Proving Temple's hypothesis for ¹A′, ³A′ and ³A″ in He₂H³⁺ (triangle with sides R and 3R/2 at 60°, R = 1.25 bohr)

Two electrons move in the continuum around fixed nuclei: He(1) is a distance R from He(2) and H is 3R/2 from it, at an angle of 60°, where R = 1.25. In atomic units Ĥ = h₁ + h₂ + 1/r₁₂, with h = −∇²/2 − 2/r_He(1) − 2/r_He(2) − 1/r_H. Energies omit the nuclear repulsion, 4/1.25 + 2/1.654 + 2/1.875 ≈ 5.476. The point group is Cs, with He(1) at (0.65, 0, 0), He(2) at (−0.43, −0.63, 0) and H at (−0.43, 1.25, 0). In each of the sectors ¹A′ (totally symmetric), ³A′ and ³A″ (transforming like z), the levels are E₀ ≤ E₁ ≤ …, with each multiplet counted once. How much repulsion must a bound on E₁ keep for Temple's inequality to bound E₀?

Bounds are rounded outwards (lower ones and ρ down, upper ones up). Gaps and widths come from the printed numbers, and the gaps are rounded up.

For a normalized ψ of K symmetrized correlated Gaussians, λ = ⟨Ĥ⟩ is an upper bound and r = (Ĥ − λ)ψ is the residual. If λ < ρ ≤ E₁, then (Ĥ − E₀)(Ĥ − ρ) ≥ 0, which gives Temple's E₀ ≥ λ − ‖r‖²/(ρ − λ). Even with half its kinetic energy, h is certified to stay above −6.7. So with T the electrons' kinetic energy and any s > 0, Ĥ + c ≥ (T + s)/2 for c = 13.4 + s/2. Dividing the product by Ĥ + c discounts the residual's short wavelengths, and gives the weighted bound E₀ ≥ λ − μ(ρ + c)/(ρ − λ) for a certified μ ≥ 2⟨r|(T + s)⁻¹|r⟩. Both norms are rounded up far enough to cover the rounding of λ.

The states of h below −0.9 are counted by the eigenvalues above 1 of its Birman–Schwinger kernel. Expanding that in 1518 Sturmians, with a bound on the rest, shows that eigenvalue number 15 is at most 0.964, so there are only 14: 10×a′ + 4×a″. Gaussian orbitals |i⟩ approximate those, and 5×a′ + 3×a″ more, marked °, allow for correlation. Bounds on their residuals prove h ≥ Σ eᵢ|i⟩⟨i| − 0.9(1 − P), where P projects on all 22. These are the main ones used below, with their radius about the centre of charge, their mean inverse distance from each kind of centre (which shows where they sit) and their e:

orbital | √⟨r²⟩ | ⟨1/r_He(1)⟩ | ⟨1/r_He(2)⟩ | ⟨1/r_H⟩ | e
1a′ | 0.910 | 1.55 | 1.46 | 0.62 | −4.575
2a′ | 1.14 | 1.42 | 1.53 | 0.56 | −3.323
3a′ | 1.51 | 0.75 | 0.66 | 1.21 | −2.540
1a″ | 1.61 | 0.74 | 0.72 | 0.54 | −2.140
4a′ | 2.2 | 0.66 | 0.61 | 0.46 | −1.796
6a′ | 2.3 | 0.60 | 0.57 | 0.56 | −1.481
7a′ | 2.6 | 0.53 | 0.53 | 0.40 | −1.316
2a″ | 2.4 | 0.49 | 0.52 | 0.45 | −1.313
3a″ | 2.5 | 0.49 | 0.46 | 0.47 | −1.276
9a′ | 3.2 | 0.41 | 0.38 | 0.47 | −1.182
4a″ | 3.4 | 0.39 | 0.39 | 0.32 | −1.082
10a′ | 4.2 | 0.35 | 0.34 | 0.28 | −0.946
5a″° | 2.2 | 0.66 | 0.80 | 0.57 | −0.568
14a′° | 2.2 | 1.12 | 1.22 | 0.46 | −0.481
15a′° | 2.6 | 1.16 | 0.87 | 0.50 | −0.176

Without repulsion a configuration has its bare energy, the sum of its e. A state with an electron outside P is only known to lie above −4.575 − 0.9 = −5.475, a ceiling on every bound from these orbitals. Bazley's projection restores part of the repulsion: by Cauchy–Schwarz, 1/r₁₂ is at least the operator that is (Q r₁₂ Q)⁻¹ on a set Q of configurations and 0 elsewhere, so that replacement lowers every level. A bound is set either by an eigenvalue of the matrix inside Q or by something left outside. Q starts from the lowest two configurations. Each later step adds the lowest one outside if that holds the bound down, and otherwise the one that gains most at that step. The first few give a certificate: with their bare energies D on a diagonal and a rounded matrix M ≥ Q r₁₂ Q, completing squares in D + M⁻¹ − x leaves as many negative ones as there are eigenvalues below x. That is done with the exact M⁻¹ and shown rounded, without terms under 0.0005, and rounding M and x can leave it a little below the table's row for the same configurations. The conclusions use each table's last row, and not these short certificates. Each table also shows how far below λ the two bounds on E₀ fall with that ρ, rounded up.

¹A′ has 15·16/2 (a′⊗a′) + 7·8/2 (a″⊗a″) = 148 configurations. With K = 256 (48 s), λ = −8.0764012, ‖r‖² = 0.112, s = 2, c = 14.4 and μ = 9.82×10⁻⁶.

added to Q | its bare energy | ρ set by | ρ | ρ − λ | Temple gap | weighted gap
nothing |  | 1a′ 2a′ | −7.898 | 0.1784012 | 0.628 | 0.0003579
(1a′)² | −4.575 − 4.575 = −9.150 | 1a′ 2a′ | −7.898 | 0.1784012 | 0.628 | 0.0003579
1a′ 2a′ | −4.575 − 3.323 = −7.898 | 1a′ 3a′ | −7.115 | 0.9614012 | 0.117 | 0.0000745
1a′ 3a′ | −4.575 − 2.540 = −7.115 | Q's matrix | −6.897 | 1.1794012 | 0.0950 | 0.0000625
1a′ 14a′° | −4.575 − 0.481 = −5.056 | Q's matrix | −6.883 | 1.1934012 | 0.0939 | 0.0000619
1a′ 7a′ | −4.575 − 1.316 = −5.891 | Q's matrix | −6.869 | 1.2074012 | 0.0928 | 0.0000613
1a′ 6a′ | −4.575 − 1.481 = −6.056 | Q's matrix | −6.861 | 1.2154012 | 0.0922 | 0.0000610
all 148 |  | Q's matrix | −6.767 | 1.3094012 | 0.0856 | 0.0000573

Dropping the repulsion already gives ρ > λ. For the first three, with x = −6.898:

rows of M | rows of M⁻¹, to four decimals | diagonal of D + M⁻¹ − x
1.121  −0.011  −0.116 | 0.8988  0.0123  0.0637 | −1.3532
−0.011  0.999  −0.037 | 0.0123  1.0020  0.0234 | 0.0020
−0.116  −0.037  1.645 | 0.0637  0.0234  0.6129 | 0.3959

The quadratic form is about −1.353(v₁ − 0.009v₂ − 0.047v₃)² + 0.399(v₃ + 0.060v₂)² + 0.0007v₂². Outside Q nothing is below (2a′)² at −6.646, so E₁ ≥ −6.898, against the table's −6.897.

³A′ has 15·14/2 (a′⊗a′) + 7·6/2 (a″⊗a″) = 126 configurations. With K = 256 (47 s), λ = −7.186528, ‖r‖² = 0.119, s = 2, c = 14.4 and μ = 1.11×10⁻⁵.

added to Q | its bare energy | ρ set by | ρ | ρ − λ | Temple gap | weighted gap
nothing |  | 1a′ 3a′ | −7.115 | 0.071528 | 1.67 | 0.001131
1a′ 2a′ | −4.575 − 3.323 = −7.898 | 1a′ 3a′ | −7.115 | 0.071528 | 1.67 | 0.001131
1a′ 3a′ | −4.575 − 2.540 = −7.115 | Q's matrix | −6.571 | 0.615528 | 0.194 | 0.000142
3a′ 4a′ | −2.540 − 1.796 = −4.336 | Q's matrix | −6.563 | 0.623528 | 0.191 | 0.000140
1a′ 9a′ | −4.575 − 1.182 = −5.757 | Q's matrix | −6.555 | 0.631528 | 0.189 | 0.000138
3a′ 15a′° | −2.540 − 0.176 = −2.716 | Q's matrix | −6.553 | 0.633528 | 0.188 | 0.000138
3a′ 10a′ | −2.540 − 0.946 = −3.486 | Q's matrix | −6.551 | 0.635528 | 0.188 | 0.000138
all 126 |  | Q's matrix | −6.532 | 0.654528 | 0.182 | 0.000134

Dropping the repulsion already gives ρ > λ. For the first three, with x = −6.563:

rows of M | rows of M⁻¹, to four decimals | diagonal of D + M⁻¹ − x
1.562  −0.024  0.012 | 0.6403  0.0081  −0.0019 | −0.6947
−0.024  1.838  −0.299 | 0.0081  0.5538  0.0591 | 0.0018
0.012  −0.299  2.800 | −0.0019  0.0591  0.3635 | 2.5905

The quadratic form is about 2.590(v₃ − 0.001v₁ + 0.023v₂)² − 0.695(v₁ − 0.012v₂)² + 0.0005v₂². Outside Q nothing is below 1a′ 4a′ at −6.371, so E₁ ≥ −6.563.

³A″ has 15·7 (a′⊗a″) = 105 configurations. With K = 256 (73 s), λ = −6.096406, ‖r‖² = 0.122, s = 5, c = 15.9 and μ = 3.11×10⁻⁵.

added to Q | its bare energy | ρ set by | ρ | ρ − λ | Temple gap | weighted gap
nothing |  | 1a′ 2a″ | −5.888 | 0.208406 | 0.586 | 0.001495
1a′ 1a″ | −4.575 − 2.140 = −6.715 | 1a′ 2a″ | −5.888 | 0.208406 | 0.586 | 0.001495
1a′ 2a″ | −4.575 − 1.313 = −5.888 | 1a′ 3a″ | −5.851 | 0.245406 | 0.498 | 0.001274
1a′ 3a″ | −4.575 − 1.276 = −5.851 | 1a′ 4a″ | −5.657 | 0.439406 | 0.278 | 0.000725
1a′ 4a″ | −4.575 − 1.082 = −5.657 | Q's matrix | −5.476 | 0.620406 | 0.197 | 0.000523
1a′ 5a″° | −4.575 − 0.568 = −5.143 | ceiling | −5.475 | 0.621406 | 0.197 | 0.000522

Dropping the repulsion already gives ρ > λ. For the first three, with x = −5.477:

rows of M | rows of M⁻¹, to four decimals | diagonal of D + M⁻¹ − x
1.795  −0.061  −0.107 | 0.5590  0.0136  0.0235 | −0.6790
−0.061  2.420  0.047 | 0.0136  0.4137  −0.0071 | 0.0027
−0.107  0.047  2.523 | 0.0235  −0.0071  0.3975 | 0.0235

The quadratic form is about −0.679(v₁ − 0.020v₂ − 0.035v₃)² + 0.0243(v₃ − 0.274v₂)² + 0.0012v₂². Outside Q nothing is below 1a′ 4a″ at −5.657, so E₁ ≥ −5.657.

Below, E₀ is enclosed by λ and the smallest gap. Separate Ritz calculations bound E₁ from above. The width of E₀'s enclosure is given relative to the ionization energy (the ion's ground energy, from a separate trial function, less this level's upper bound: −4.574 + 8.076 = 3.502 for ¹A′, −4.574 + 7.186 = 2.612 for ³A′, −4.574 + 6.096 = 1.522 for ³A″).

sector | leading configurations of E₀ → E₁ (uncertified) | E₀ | width | E₁ | E₁ − E₀
¹A′ | (1a′)² (97%) → 1a′ 2a′ (93%) | [−8.0764585, −8.0764012] | 0.0016% | [−6.767, −6.677] | [1.309, 1.400]
³A′ | 1a′ 2a′ (99%) → 1a′ 3a′ (98%) | [−7.186662, −7.186528] | 0.0051% | [−6.532, −6.509] | [0.654, 0.678]
³A″ | 1a′ 1a″ (97%) → not identified | [−6.096928, −6.096406] | 0.034% | [−5.475, −5.423] | [0.621, 0.674]

The second Ritz value of ψ's Gaussians, −6.675 in ¹A′, −6.495 in ³A′ and −5.400 in ³A″, is above E₁ and would be a false ρ. The lowest triplet is ³A′, as the same methods give ³A″ ≥ −6.096928.